Weighted clusters for the spin-1/2 J–Q model on a bond-depleted body-centred cubic lattice, J = (1, 0.5, 0.4, 0.5), Q = 1

Spins 1/2 sit on an infinite body-centred cubic lattice with 1/4 of its bonds removed. Its 3D cell has four sites (A, B1, B2, C), and B1(1,1,0) is B1 shifted by (1,1,0) cells. Each cell's twelve bonds form four symmetry classes:
class 1, J₁ = 1: A–B1, A–B1(1,1,0), A–B2, A–B2(1,1,0) (making one-dimensional strands)
class 2, J₂ = 0.5: B1–C, B1–C(1,1,0), B2–C(0,0,1), B2–C(1,1,1) (making one-dimensional strands)
class 3, J₃ = 0.4: B1–B1(1,0,0), B2–B2(0,1,0) (making chains)
class 4, J₄ = 0.5: A–A(1,0,0), A–A(0,1,0) (making sheets)
H = Σ J Sᵢ·Sⱼ − Q Σ R counts each bond once, with Q = 1 and ħ = 1. Each cell has a term R on the ring A–B1(1,1,0)–A(1,1,0)–B2(1,1,0). On a ring 1–2–3–4, R = Π₁₂Π₃₄ + Π₁₄Π₂₃, with the singlet projector Πᵢⱼ = 1/4 − Sᵢ·Sⱼ. Bound the ground-state energy per site, e.

Bounds are rounded outwards (lower ones down, upper ones up). Unless stated otherwise, gaps and percentages come from the printed numbers.

Let c₁, c₂, c₃, c₄ be the means of ⟨S·S⟩ over each class and r that of ⟨R⟩ over the rings. Then e = c₁ + 0.5 c₂ + 0.2 c₃ + 0.25 c₄ − 0.25 r. One bond has S·S = −3/4, 1/4 at total spin 0, 1, with levels −0.75, 0.25 in class 1; −0.375, 0.125 in classes 2 and 4; −0.3, 0.1 in class 3. R lies between 0 and 3/2. Term by term, e ≥ −0.75 − (3/2) × 0.375 − (1/2) × 0.3 − (1/4) × 1.5 = −1.8375.

Any state bounds e from above. These repeat a unit along the given cell vectors, perhaps with commuting or disjoint gates on top, so that interval arithmetic can evaluate them on the infinite lattice.
optimized unit | repeated by | e ≤
eight unentangled spins | (1,1,0) (1,−1,0) (0,0,1) | −0.6125 + 10⁻⁶
one 16-site cluster | (2,0,0) (0,2,0) (0,0,1) | −0.7318
one 16-site cluster joined by four 4-site gates | (2,2,0) (1,−1,0) (0,0,1) | −0.7698

For Anderson's cluster bound, spread one cell's total couplings, 4 for c₁, 2 for c₂, 0.8 for c₃, 1 for c₄ and −1 for r, over the matching terms in a cluster, to make an operator W. Averaged over its symmetry copies, ⟨W⟩ = 4e in the ground state, so e ≥ λ/4 for its lowest eigenvalue λ. The weights can be tuned, and other terms added with weights that cancel over equivalent places, since neither changes that average. These are four of 26 clusters tried with tuned weights, each the best trade-off of bound and simplicity in its size range, except III, picked as a weaker contrast:
I, a class-1 bond with nine of its twelve neighbours: A, B1, A(−1,−1,0), A(−1,0,0), A(0,−1,0), B1(1,0,0), A(1,0,0), B2, B1(1,1,0), C(1,1,0), B2(1,1,0)
II, a class-1 bond with eleven of its twelve neighbours: A, B1, A(−1,−1,0), A(−1,0,0), A(0,−1,0), B1(1,0,0), A(1,0,0), B1(−1,0,0), B2, B1(1,1,0), C(1,1,0), B2(1,1,0), C
III, a square with eight of its 16 neighbours and one further site: A, B1, C(1,1,0), B1(1,1,0), B2, B2(1,1,0), C(1,1,1), A(1,1,0), A(−1,−1,0), A(0,1,0), A(0,−1,0), B1(1,0,0), B1(0,1,0)
IV, A with its eight neighbours and six further sites: A, B1, B2, B1(1,1,0), B2(1,1,0), C(1,1,0), C(1,1,1), A(1,0,0), A(−1,0,0), A(0,1,0), A(0,−1,0), B1(1,0,0), B1(0,1,0), B2(1,0,0), B2(0,1,0)

The table has certified lower bounds on e, with the number of free weights in brackets. The gap is from a row's best bound to the best trial state's energy, relative to 0.7386, that state's depth below the infinite-temperature energy −0.03125.
cluster | sites | bonds by class | equal weights | tuned weights | added pair terms | gap | seconds
I | 11 | 8+2+1+5 | −1.0199 | −0.9010 (12) | −0.8831 (31) | 15% | 1
II | 13 | 9+3+2+5 | −1.0032 | −0.8573 (15) | −0.8497 (45) | 11% | 9
III | 13 | 10+4+2+4 | −0.9669 | −0.8834 (6) | −0.8792 (16) | 15% | 2
IV | 15 | 12+4+4+4 | −1.0977 | −0.9377 (2) | −0.9363 (6) | 23% | 13
On II, tuned weights close 63% of the gap from −1.0032 and added pair terms 3.3%. The 13 sites of II beat the 15 of IV by 0.0866.

Number the sites of III from 1 to 13. Each row's terms share its weight evenly.
for | terms | equal weight | mean in a ground state of that W | tuned weight
c₁ | 1–2, 1–4 | 0.8 | −0.328 | 2.5
c₁ | 1–5, 1–6 | 0.8 | −0.343 | 1.8
c₁ | 2–9, 4–8 | 0.8 | −0.434 | 0.2
c₁ | 5–9, 6–8 | 0.8 | −0.441 | −0.5
c₁ | 10–13, 11–12 | 0.8 | −0.638 | 0
c₂ | 2–3, 3–4 | 1 | −0.350 | 1.5
c₂ | 5–7, 6–7 | 1 | −0.386 | 0.5
c₃ | 2–12, 4–13 | 0.8 | −0.247 | 0.8
c₄ | 1–10, 1–11 | 0.5 | −0.162 | 1.1
c₄ | 8–10, 9–11 | 0.5 | −0.232 | −0.1
r | 1–4–8–6, 9–2–1–5 | −1 | 0.991 | −1
Equal weights let c₁ be −0.638 on 10–13 but −0.328 on the equivalent 1–2. Tuning gives these two terms the weights 0 and 1.3, and both means become −0.347 in a mixture of the tuned W's lowest states. For total Sᶻ = 1/2, 3/2, 5/2, 7/2, 9/2, W's lowest levels are −3.5344, −3.4851, −3.3841, −3.0697, −2.5081, and no other sector goes below the least of them. With these rounded weights, interval Cholesky factorization proves W ≥ −3.5345, so e ≥ −0.8837. The table's −0.8834 comes from a separate certificate, with the weights tuned to seven decimals.

That optimum still tells apart operators that the lattice makes equivalent. Added terms equalize the sets (a), (b) and (c) in turn, each the best of up to four tried, using four of the ten further free weights.
set | added terms | mean just before its turn | weight
(a) | S·S on 1–12, 1–13 | 0.201 | −0.46
(a) | S·S on 2–11, 4–10 | 0.204 | −0.27
(a) | S·S on 5–11, 6–10 | 0.217 | 0.73
(b) | S·S on 5–10, 6–11 | 0.219 | −0.48
(b) | S·S on 8–13, 9–12 | 0.237 | 0.48
(c) | S·S on 1–3 | 0.228 | 0.44
(c) | S·S on 1–7 | 0.213 | −0.44
The eleven earlier weights are now 2.73, 1.67, 0.3, −0.62, −0.08, 1.67, 0.33, 0.8, 1.01, −0.01, −1. With this rounding, W ≥ −3.5202, so e ≥ −0.8801, a gain of 0.0036. With unrounded weights, the three steps bring 37%, 42% and 21% of the gain. The table's −0.8792 comes from a separate certificate, with all 16 free weights tuned to seven decimals.

The best lower bound is the table's entry for II with added pair terms, whose certificate isn't printed. So −0.8497 ≤ e ≤ −0.7698, which is 0.1573 to 0.2372 below the unentangled state's −0.6125. Diagonalizing 20 sites with periods (2,−1,0) (1,2,0) (0,0,1) gives an uncertified −0.7002, which the upper bound rules out for the infinite lattice.
uncertified mean | optimum of cluster II | best trial state | difference × coefficient in e
c₁ | −0.3582 | −0.3481 | 0.0101
c₂ | −0.3390 | −0.2725 | 0.0333
c₃ | −0.2555 | −0.2027 | 0.0106
c₄ | −0.2098 | −0.1542 | 0.0139
r | 0.8734 | 0.8257 | 0.0119
The last column adds up to 0.0798, which differs from cluster II's gap of 0.0799 owing to rounding.

Retuning cluster II, without added terms, at other values of Q gives these bounds, beside some of its uncertified means:
Q | e ≥ | r
0.25 | −0.6997 | 0.79
0.5 | −0.7503 | 0.83
0.75 | −0.8030 | 0.86
1.25 | −0.9128 | 0.89
1.5 | −0.9693 | 0.91
2 | −1.0846 | 0.93
Used as a trial state at another Q, the original ground state has energy e + (−0.25 r)(Q − 1), which can't be below that row's bound. Since e ≤ −0.7698, Q = 2 gives r ≤ (−1.0846 + 0.7698)/(−0.25) ≤ 1.260 and Q = 0.25 gives r ≥ (−0.6997 + 0.7698)/0.1875 ≥ 0.373.